A contact force in a quartic potential

(a) A particle on the line has H = −d²/dx² − (1/2)δ(x) + V with V = x⁴/4 − x²/4 − |x|/2 (ħ²/2m = 1). Enclose its lowest energy E₀.
(b) As in (a), with V = 4x⁴ − x²/4 − |x|/2.

Bounds are rounded outwards (lower ones down, upper ones up). Gaps and percentages come from the rounded numbers as printed.

(a) The ground state is even, so work on x > 0. The energy is ∫(ψ′² + Vψ²) − (1/4)ψ(0)². Completing the square with any W gives ∫((ψ′ + Wψ)² + Uψ²), with U = V + W′ − W², plus a boundary term. The boundary term is (W(0) − 1/4)ψ(0)², so W(0) = 1/4 gives E₀ ≥ inf U.

For W = 1/4, U = x⁴/4 − x²/4 − x/2 − 1/16, and
  U + 9/16 = x⁴/4 − x²/4 − x/2 + 1/2 = (x − 1)²(x²/4 + x/2 + 1/2) ≥ 0
so E₀ ≥ −9/16 > −0.563.

With W = 1/4 + ax + bx², inf U is largest near a = −0.0520 and b = 0.415. For W = 1/4 − x/20 + 2x²/5, U = x⁴/4 − x²/4 − x/2 + 4x/5 − 1/20 − (4x⁴/25 − x³/25 + 81x²/400 − x/40 + 1/16), and
  U + 1/8 = (x − 7/6)²(9x²/100 + x/4 + 1/120) + x/240 + 1/864 ≥ 0
so E₀ ≥ −1/8 = −0.125.

Upper bound. In this form of the energy a trial state needs no condition at 0. Take ψ = (1 + 3x/2)φ with φ = e^(−3x/2), so that ψ′/φ = −9x/4. Averaging over the normalized φ², ⟨xⁿ⁺¹⟩/⟨xⁿ⟩ = (n + 1)/3, so ⟨x⟩ = 1/3, ⟨x²⟩ = 2/9, ⟨x³⟩ = 2/9, ⟨x⁴⟩ = 8/27, ⟨x⁵⟩ = 40/81 and ⟨x⁶⟩ = 80/81. Then
  norm = ⟨9x²/4 + 3x + 1⟩ = 1/2 + 1 + 1 = 5/2
  kinetic = ⟨81x²/16⟩ = 9/8
  potential = ⟨9x⁶/16 + 3x⁵/4 − 5x⁴/16 − 15x³/8 − 7x²/4 − x/2⟩ = 5/9 + 10/27 − 5/54 − 5/12 − 7/18 − 1/6 = −5/36
Also ψ(0)²/∫φ² = 3, so E₀ ≤ (9/8 − 5/36 − 3/4)/(5/2) = 17/180 < 0.095.

Take ψ = (1 + 2x + 9x²/2)φ with φ = e^(−5x/2), so that ψ′/φ = −45x²/4 + 4x − 1/2. Averaging over the normalized φ², ⟨xⁿ⁺¹⟩/⟨xⁿ⟩ = (n + 1)/5, so ⟨x⟩ = 1/5, ⟨x²⟩ = 2/25, ⟨x³⟩ = 6/125, ⟨x⁴⟩ = 24/625, ⟨x⁵⟩ = 24/625, ⟨x⁶⟩ = 144/3125, ⟨x⁷⟩ = 1008/15625 and ⟨x⁸⟩ = 8064/78125. Then
  norm = ⟨81x⁴/4 + 18x³ + 13x² + 4x + 1⟩ = 486/625 + 108/125 + 26/25 + 4/5 + 1 = 2801/625
  kinetic = ⟨2025x⁴/16 − 90x³ + 109x²/4 − 4x + 1/4⟩ = 243/50 − 108/25 + 109/50 − 4/5 + 1/4 = 217/100
  potential = ⟨81x⁸/16 + 9x⁷/2 − 29x⁶/16 − 109x⁵/8 − 12x⁴ − 15x³/2 − 9x²/4 − x/2⟩ = 40824/78125 + 4536/15625 − 261/3125 − 327/625 − 288/625 − 9/25 − 9/50 − 1/10 = −69896/78125
Also ψ(0)²/∫φ² = 5, so E₀ ≤ (217/100 − 69896/78125 − 5/4)/(2801/625) = 1979/350125 < 0.006.

So −0.125 ≤ E₀ ≤ 0.006, a gap of 26% of the height above the sum of min V and the bare contact level (0.506). Numerically (uncertified) E₀ ≈ −0.0563. On the same scale the lower bounds −0.563 and −0.125 miss it by 100% and 14%, and the upper bounds 0.095 and 0.006 by 30% and 12%.

(b) The boundary term is (W(0) − 1/4)ψ(0)², so W(0) = 1/4 gives E₀ ≥ inf U.

For W = 1/4, U = 4x⁴ − x²/4 − x/2 − 1/16, and
  U + 1/3 = 4x⁴ − x²/4 − x/2 + 13/48 = (x − 1/2)²(4x² + 7x/3 + 13/12) + 5x³/3 ≥ 0
so E₀ ≥ −1/3 > −0.334.

With W = 1/4 + ax, inf U is largest near a = 1.14. For W = 1/4 + x, U = 4x⁴ − x²/4 − x/2 + 1 − (x² + x/2 + 1/16), and
  U − 7/20 = 4x⁴ − 5x²/4 − x + 47/80 = 4(x² − 1/4)² + (3/4)(x − 2/3)² + 1/240 ≥ 0
so E₀ ≥ 7/20 = 0.35.

With W = 1/4 + ax + bx², inf U is largest near a = 0.938 and b = 1.03. For W = 1/4 + 11x/12 + 7x²/6, U = 4x⁴ − x²/4 − x/2 + 7x/3 + 11/12 − (49x⁴/36 + 77x³/36 + 205x²/144 + 11x/24 + 1/16), and
  U − 41/48 = 95x⁴/36 − 77x³/36 − 241x²/144 + 11x/8 = x(x − 4/5)²(95x/36 + 397/192) + (1/64)x(x − 26/15)² + 17x/3600 ≥ 0
so E₀ ≥ 41/48 > 0.854.

Upper bound. Take ψ = (1 + 4x)φ with φ = e^(−3x), so that ψ′/φ = 1 − 12x. Averaging over the normalized φ², ⟨xⁿ⁺¹⟩/⟨xⁿ⟩ = (n + 1)/6, so ⟨x⟩ = 1/6, ⟨x²⟩ = 1/18, ⟨x³⟩ = 1/36, ⟨x⁵⟩ = 5/324 and ⟨x⁶⟩ = 5/324. Then
  norm = ⟨16x² + 8x + 1⟩ = 8/9 + 4/3 + 1 = 29/9
  kinetic = ⟨144x² − 24x + 1⟩ = 8 − 4 + 1 = 5
  potential = ⟨64x⁶ + 32x⁵ − 10x³ − 17x²/4 − x/2⟩ = 80/81 + 40/81 − 5/18 − 17/72 − 1/12 = 191/216
Also ψ(0)²/∫φ² = 6, so E₀ ≤ (5 + 191/216 − 3/2)/(29/9) = 947/696 < 1.361.

Take ψ = (1 + 3x + 10x²)φ with φ = e^(−4x), so that ψ′/φ = −40x² + 8x − 1. Averaging over the normalized φ², ⟨xⁿ⁺¹⟩/⟨xⁿ⟩ = (n + 1)/8, so ⟨x⟩ = 1/8, ⟨x²⟩ = 1/32, ⟨x³⟩ = 3/256, ⟨x⁴⟩ = 3/512, ⟨x⁵⟩ = 15/4096, ⟨x⁶⟩ = 45/16384, ⟨x⁷⟩ = 315/131072 and ⟨x⁸⟩ = 315/131072. Then
  norm = ⟨100x⁴ + 60x³ + 29x² + 6x + 1⟩ = 75/128 + 45/64 + 29/32 + 3/4 + 1 = 505/128
  kinetic = ⟨1600x⁴ − 640x³ + 144x² − 16x + 1⟩ = 75/8 − 15/2 + 9/2 − 2 + 1 = 43/8
  potential = ⟨400x⁸ + 240x⁷ + 91x⁶ − 41x⁵ − 133x⁴/4 − 16x³ − 13x²/4 − x/2⟩ = 7875/8192 + 4725/8192 + 4095/16384 − 615/4096 − 399/2048 − 3/16 − 13/128 − 1/16 = 17883/16384
Also ψ(0)²/∫φ² = 8, so E₀ ≤ (43/8 + 17883/16384 − 2)/(505/128) = 73179/64640 < 1.133.

So 0.854 ≤ E₀ ≤ 1.133, a gap of 23% of the height above the sum of min V and the bare contact level (1.23). Numerically (uncertified) E₀ ≈ 1.0202. On the same scale the lower bounds −0.334, 0.350 and 0.854 miss it by 110%, 54% and 14%, and the upper bounds 1.361 and 1.133 by 28% and 9.2%.